Choosing moments to bound the energy of pentalene in the Hubbard model

The molecule is C₈H₆, with the SMILES C1=CC2=CC=CC2=C1. Its eight carbons, numbered in that order, have one π orbital each, and the nine bonds are 1–2–…–8, 1–8 and 3–7. The Hamiltonian is H = −t Σ hᵢⱼ + U Σ nᵢ↑nᵢ↓, where hᵢⱼ = Σσ (c†ᵢσ cⱼσ + h.c.) hops along a bond. Here t = 1 and U = 1, so energies are in units of t.

E₀ is the lowest energy of this finite lattice model with eight π electrons. Which of 11 families of constraints raise a lower bound on it most?

Bounds are rounded outwards (lower ones down, upper ones up), and in the table of candidates, shares between 1.5% and 2% are rounded down. Unless stated otherwise, gaps and percentages come from the printed numbers.

The Hückel levels are −2.343, −1.414, −1, −0.471, 0, 1.414, 1.814 and 2, so eight free electrons close a shell below a gap of 0.471, at a total of −10.46. With the interaction, the best determinant found gives E₀ ≤ −8.39922, and a Lanczos vector of spin 0 over 4900 determinants gives E₀ ≤ −8.52402. Their difference, 0.12480, serves as the correlation energy.

A ground state makes the matrix ⟨A†B⟩ positive semidefinite for A, B in any list of operators, and has ⟨A†(Σnᵢ − 8)⟩ = 0, so the least ⟨H⟩ under these conditions is a lower bound. The first list has 1, cᵢσ, nᵢ, nᵢ↑nᵢ↓, cᵢ↑cᵢ↓, the spins Sᵢ and their adjoints. Averaging over spin rotations and the four permutations of the atoms that preserve H leaves 71 unknown moments, and the bound is −10.18489. No state has the optimal moments found. They make atom 3 empty, single and double with probabilities p₀ = 0.000, p₁ = 1.000 and p₂ = 0.000, for which Cauchy–Schwarz limits √(⟨h₂₃⟩² + ⟨h₃₄⟩² + ⟨h₃₇⟩²) to √(8p₁)(√p₀ + √p₂) = 0.00, yet they have √(1.046² + 1.046² + 0.997²) = 1.78.

At atom 3 the equations of motion are
  [c₃↑, H] = −c₂↑ − c₄↑ − c₇↑ + n₃↓c₃↑,
  [n₃↓c₃↑, H] = n₃↓c₃↑ − (n₃↓c₂↑ − S⁻₃c₂↓ + c†₂↓c₃↑c₃↓) − (n₃↓c₄↑ − S⁻₃c₄↓ + c†₄↓c₃↑c₃↓) − (n₃↓c₇↑ − S⁻₃c₇↓ + c†₇↓c₃↑c₃↓).
They suggest some of these 11 candidates, each taken together with adjoints, spin-rotated images and i ↔ j:
- Hubbard operators: nᵢ↓cᵢ↑ on the 8 atoms
- hops: Σσ c†ᵢσ cⱼσ on the 9 bonds
- spin-flip hops: c†ᵢ↑cⱼ↓ on the 9 bonds
- spin-dressed electrons: Sᶻᵢcⱼ↑ + S⁻ᵢcⱼ↓ on the 9 bonds
- pair-dressed holes: c†ⱼ↓cᵢ↑cᵢ↓ on the 9 bonds
- exchange operators: Sᵢ·Sⱼ on the 9 bonds
- assisted hops: Σσ (nᵢ,−σ − ½)c†ᵢσ cⱼσ on the 9 bonds
- distant charge dressings: nᵢcₖ↑ on the 12 pairs i, k two bonds apart
- distant hops: c†ᵢσ cₖσ′ on the 12 pairs i, k two bonds apart
- three-site operators: the spin-½ parts of c†cc, one factor per atom, on the 12 connected triples
- three-site density matrices: ρ ⪰ 0 on the 12 connected triples

Each round tries every candidate left. The table gives the share of the remaining gap that it closes, and the best is kept. A row ends when its family is kept. We stop after six rounds. Figures for sets whose bounds aren't printed use unrounded values.

candidate | round 1 | round 2 | round 3 | round 4 | round 5 | round 6
Hubbard operators | 85%
hops | 33% | 0% | 0% | 8% | 27% | 1.6%
spin-flip hops | 0% | 0% | 1% | 0.4% | <0.1% | 0.3%
spin-dressed electrons | 0% | 60%
pair-dressed holes | 38% | 6% | 5% | 35%
exchange operators | 0% | 0% | 0% | 0% | 0.2% | 0.5%
assisted hops | 31% | 0% | 0% | 5% | 18% | 1%
distant charge dressings | 5% | 18% | 11% | 35% | 52%
distant hops | 4% | 0% | 1.8% | 3% | 18% | 1.5%
three-site operators | 0% | 10% | 39%
three-site density matrices | 61% | 18% | 27% | 25% | 41% | 14%

round | added | moments | largest block | seconds for the kept set | E₀ ≥ | gap/correlation energy
1 | Hubbard operators | 96 | 6 | 0.1 | −8.77661 | 202%
2 | spin-dressed electrons | 190 | 11 | 0.2 | −8.62539 | 81%
3 | three-site operators | 1013 | 29 | 6.6 | −8.58613 | 50%
4 | pair-dressed holes | 1250 | 34 | 8.6 | −8.56434 | 32%
5 | distant charge dressings | 1684 | 40 | 17 | −8.54324 | 15%
6 | three-site density matrices | 1786 | 40 | 17 | −8.54048 | 13%

The spin-dressed electrons work together with the Hubbard operators: they raise the bound by under 0.001 in round 1, but by 0.15122 in round 2. Once the Hubbard operators are in, the gain from three-site density matrices falls from 1.021 to 0.045. Leaving one family out of the final set multiplies its gap by 4.0 (Hubbard operators), 3.8 (spin-dressed electrons), 3.2 (three-site operators), 1.85 (pair-dressed holes), 1.45 (distant charge dressings) and 1.17 (three-site density matrices).

Here are some uncertified moments of the optima found, beside the symmetry-averaged trial state's. Spin correlations are left out where the energy needn't fix them yet.

moment | round 1 | round 2 | round 6 | trial state
⟨n₁⟩ | 1.054 | 1.089 | 1.116 | 1.125
⟨n₂⟩ | 0.928 | 0.892 | 0.866 | 0.856
⟨n₃⟩ | 1.090 | 1.127 | 1.151 | 1.163
⟨n₁↑n₁↓⟩ | 0.198 | 0.247 | 0.276 | 0.285
⟨n₂↑n₂↓⟩ | 0.129 | 0.138 | 0.145 | 0.148
⟨n₃↑n₃↓⟩ | 0.228 | 0.278 | 0.305 | 0.316
⟨h₁₂⟩ | 1.240 | 1.261 | 1.276 | 1.285
⟨h₂₃⟩ | 1.062 | 1.035 | 1.022 | 1.017
⟨h₃₇⟩ | 0.935 | 1.041 | 1.090 | 1.109
⟨S₁·S₂⟩ | – | −0.213 | −0.193 | −0.189
⟨S₂·S₃⟩ | – | −0.147 | −0.118 | −0.112
⟨S₃·S₇⟩ | – | −0.127 | −0.134 | −0.135

The mean occupations per one-electron orbital, each rounded on its own, are:

level | round 1 | round 2 | round 6 | trial state
−2.343 | 1.993 | 1.994 | 1.992 | 1.991
−1.414 | 1.979 | 1.986 | 1.982 | 1.984
−1.000 | 1.954 | 1.955 | 1.966 | 1.973
−0.471 | 1.628 | 1.833 | 1.944 | 1.987
0.000 | 0.421 | 0.190 | 0.075 | 0.028
1.414 | 0.012 | 0.018 | 0.018 | 0.015
1.814 | 0.007 | 0.012 | 0.012 | 0.012
2.000 | 0.007 | 0.012 | 0.011 | 0.010

With the multipliers checked in interval arithmetic, the families kept give −8.54048 ≤ E₀ ≤ −8.52402. For other values of U, here is the bracket with the first list and Hubbard operators, and the share of it that one more family closes.

U | 2 | 4 | 8 | 16
E₀ ≤ | −6.878 | −4.764 | −2.745 | −1.429
E₀ ≥ | −7.574 | −5.822 | −3.798 | −2.136
hops | 0% | 0% | 0% | 0%
spin-flip hops | 0% | 0% | 0% | 0%
spin-dressed electrons | 51% | 54% | 59% | 65%
pair-dressed holes | 5% | 6% | 5% | 2%
exchange operators | 0% | 0% | 0% | 0%
assisted hops | 0% | 0% | 0% | 0%
distant charge dressings | 9% | 4% | 1% | 0.1%
distant hops | 0% | 0% | 0% | 0%
three-site operators | 9% | 12% | 10% | 5%
three-site density matrices | 15% | 20% | 30% | 39%